Effective mass along ∇z from the ground state's density, in a body-centred tetragonal lattice with space group I4̄

In the infinite continuum, H = −∇² + (∇²√ρ)/√ρ has ground state √ρ, where

ρ = 1 − 0.4 C₁ − 0.1 C₂ + 0.4 C₃
C₁ = cos x cos z + cos y cos z
C₂ = cos x sin z − cos y sin z
C₃ = sin x sin y sin 2z

The coordinates are the phases of the reciprocal basis vectors, in which ∇² = ∂x² + ∂y² + 0.25∂z². For small k along ∇z the lowest band is φ|k|². Bound φ = m/m*, which is also a mean-field condensate's superfluid fraction at this density.

Bounds are rounded outwards (lower ones down, upper ones up). Percentages come from the printed numbers.

For periodic u, the state √ρ exp(iκ(z + u)) has energy κ²J, where J = ⟨ρ|∇(z + u)|²⟩ is a mean over the cell. The best u is exact to order κ², so φ = min J/0.25. Subdividing the cell proves 0.19 ≤ ρ ≤ 1.81, so φ ≥ 0.19. By Cauchy–Schwarz, any conserved current also gives a lower bound. A uniform one gives φ ≥ 1/⟨1/ρ⟩ ≥ 0.86, and straight streamlines (Leggett) the mean of each line's harmonic mean, φ ≥ 0.87. At fixed z, ρ averages to 1, so no u(z) improves on φ ≤ 1.

Any u has a residual r = ∇·ρ∇(z + u), and correcting it would lower J by exactly ⟨r (−∇·ρ∇)⁻¹ r⟩. Replacing ρ there by its extremes puts the minimum between J − R/0.19 and J − R/1.81, where R = ⟨r (−∇²)⁻¹ r⟩. These 19 waves are needed, with −∇²f = tf:

wave | t | mean square
f₁ = cos x cos z − cos y cos z | 1.25 | 1/2
f₂ = cos x sin z + cos y sin z | 1.25 | 1/2
f₃ = sin x sin y cos 2z | 3 | 1/8
f₄ = sin 2z | 1 | 1/2
f₅ = cos x cos y sin 2z | 3 | 1/8
f₆ = cos 2x − cos 2y | 4 | 1
f₇ = sin 4z | 4 | 1/2
f₈ = cos 2x cos 2z − cos 2y cos 2z | 5 | 1/2
f₉ = cos 2x sin 2z + cos 2y sin 2z | 5 | 1/2
f₁₀ = cos(2x + y) cos z − cos(x − 2y) cos z | 5.25 | 1/2
f₁₁ = cos(2x + y) sin z + cos(x − 2y) sin z | 5.25 | 1/2
f₁₂ = cos(2x − y) cos z − cos(x + 2y) cos z | 5.25 | 1/2
f₁₃ = cos(2x − y) sin z + cos(x + 2y) sin z | 5.25 | 1/2
f₁₄ = cos(2x + y) cos 3z − cos(x − 2y) cos 3z | 7.25 | 1/2
f₁₅ = cos(2x + y) sin 3z + cos(x − 2y) sin 3z | 7.25 | 1/2
f₁₆ = cos(2x − y) cos 3z − cos(x + 2y) cos 3z | 7.25 | 1/2
f₁₇ = cos(2x − y) sin 3z + cos(x + 2y) sin 3z | 7.25 | 1/2
f₁₈ = cos 2x sin 4z + cos 2y sin 4z | 8 | 1/2
f₁₉ = cos 2x cos 2y sin 4z | 12 | 1/8

∇z·∇C₁ = −0.25 f₂, ∇z·∇C₂ = 0.25 f₁ and ∇z·∇C₃ = 0.5 f₃. So u = 0 has r = −0.025 f₁ + 0.1 f₂ + 0.2 f₃ and R = 0.025²×(1/2)/1.25 + 0.1²×(1/2)/1.25 + 0.2²×(1/8)/3 ≈ 0.005917, giving 0.875 ≤ φ ≤ 0.987. Next vary u in f₁, f₂ and f₃.

−∇·(C₁∇f₁) = (1/2) f₆ + (5/8) f₈
−∇·(C₂∇f₁) = (1/4) f₄ − (3/2) f₅ + (5/8) f₉
−∇·(C₃∇f₁) = −(7/32) f₁₁ + (7/32) f₁₃ − (11/32) f₁₅ + (11/32) f₁₇
−∇·(C₁∇f₂) = (1/4) f₄ + (3/2) f₅ + (5/8) f₉
−∇·(C₂∇f₂) = (1/2) f₆ − (5/8) f₈
−∇·(C₃∇f₂) = −(7/32) f₁₀ + (7/32) f₁₂ + (11/32) f₁₄ − (11/32) f₁₆
−∇·(C₁∇f₃) = −(7/16) f₁₀ + (7/16) f₁₂ − (9/16) f₁₄ + (9/16) f₁₆
−∇·(C₂∇f₃) = (7/16) f₁₁ − (7/16) f₁₃ − (9/16) f₁₅ + (9/16) f₁₇
−∇·(C₃∇f₃) = (1/4) f₇ − (1/2) f₁₈ + (3/4) f₁₉

With coefficients c₁, c₂ and c₃, J = 0.25 + 0.025 c₁ − 0.1 c₂ − 0.05 c₃ + 0.625 c₁² + 0.625 c₂² + 0.375 c₃². Near its minimum, u = −0.02 f₁ + 0.08 f₂ + 0.067 f₃ has J ≈ 0.24408 and
r = −0.001 f₃ + 0.0075 f₄ + 0.051 f₅ − 0.0067 f₇ − 0.01 f₈ + 0.01875 f₉ − 0.004725 f₁₀ + 0.00118125 f₁₁ + 0.004725 f₁₂ − 0.00118125 f₁₃ − 0.026075 f₁₄ − 0.00651875 f₁₅ + 0.026075 f₁₆ + 0.00651875 f₁₇ + 0.0134 f₁₈ − 0.0201 f₁₉.
Then R ≈ 0.000307 (its largest parts being 35% from f₅, 15% from f₁₄ and 15% from f₁₆), so 0.9698 ≤ φ ≤ 0.9757. The best u has the symmetry of ∇z·∇ρ, and all such waves up to a cutoff give:

symmetrized waves in u | J/0.25 ≤ | φ ≥ | φ ≤ | width/(1 − φ) | time
6 with t ≤ 3 | 0.9758 | 0.9718 | 0.9754 | 14% | 0.8 ms
16 with t ≤ 5.25 | 0.9755 | 0.9727 | 0.9752 | 9.9% | 5 ms
40 with t ≤ 11 | 0.97493 | 0.97459 | 0.97490 | 1.2% | 1 ms
89 with t ≤ 19 | 0.974855 | 0.974820 | 0.974852 | 0.13% | 2 ms
199 with t ≤ 33 | 0.9748462 | 0.9748448 | 0.9748461 | 0.0052% | 8 ms
439 with t ≤ 55.25 | 0.97484582 | 0.97484576 | 0.97484582 | 0.00024% | 29 ms

So 1.02580323 ≤ m*/m ≤ 1.02580331. Second order in ρ − 1 gives 1 − 0.005917/0.25, which is provably too high, by about 5.9% of 1 − φ. Along ∇x, φ lies in [0.9560, 0.9561], so that direction is heavier.

Changing the modulation gives:

ρ | second order | certified φ
1 − 0.2 C₁ − 0.05 C₂ + 0.2 C₃ | 0.9941 | [0.9940, 0.9941]
1 − 0.1 C₂ + 0.4 C₃ | 0.9923 | [0.9922, 0.9923]
1 − 0.4 C₁ + 0.4 C₃ | 0.9773 | [0.9759, 0.9760]
1 − 0.4 C₁ − 0.1 C₂ | 0.9830 | [0.9821, 0.9822]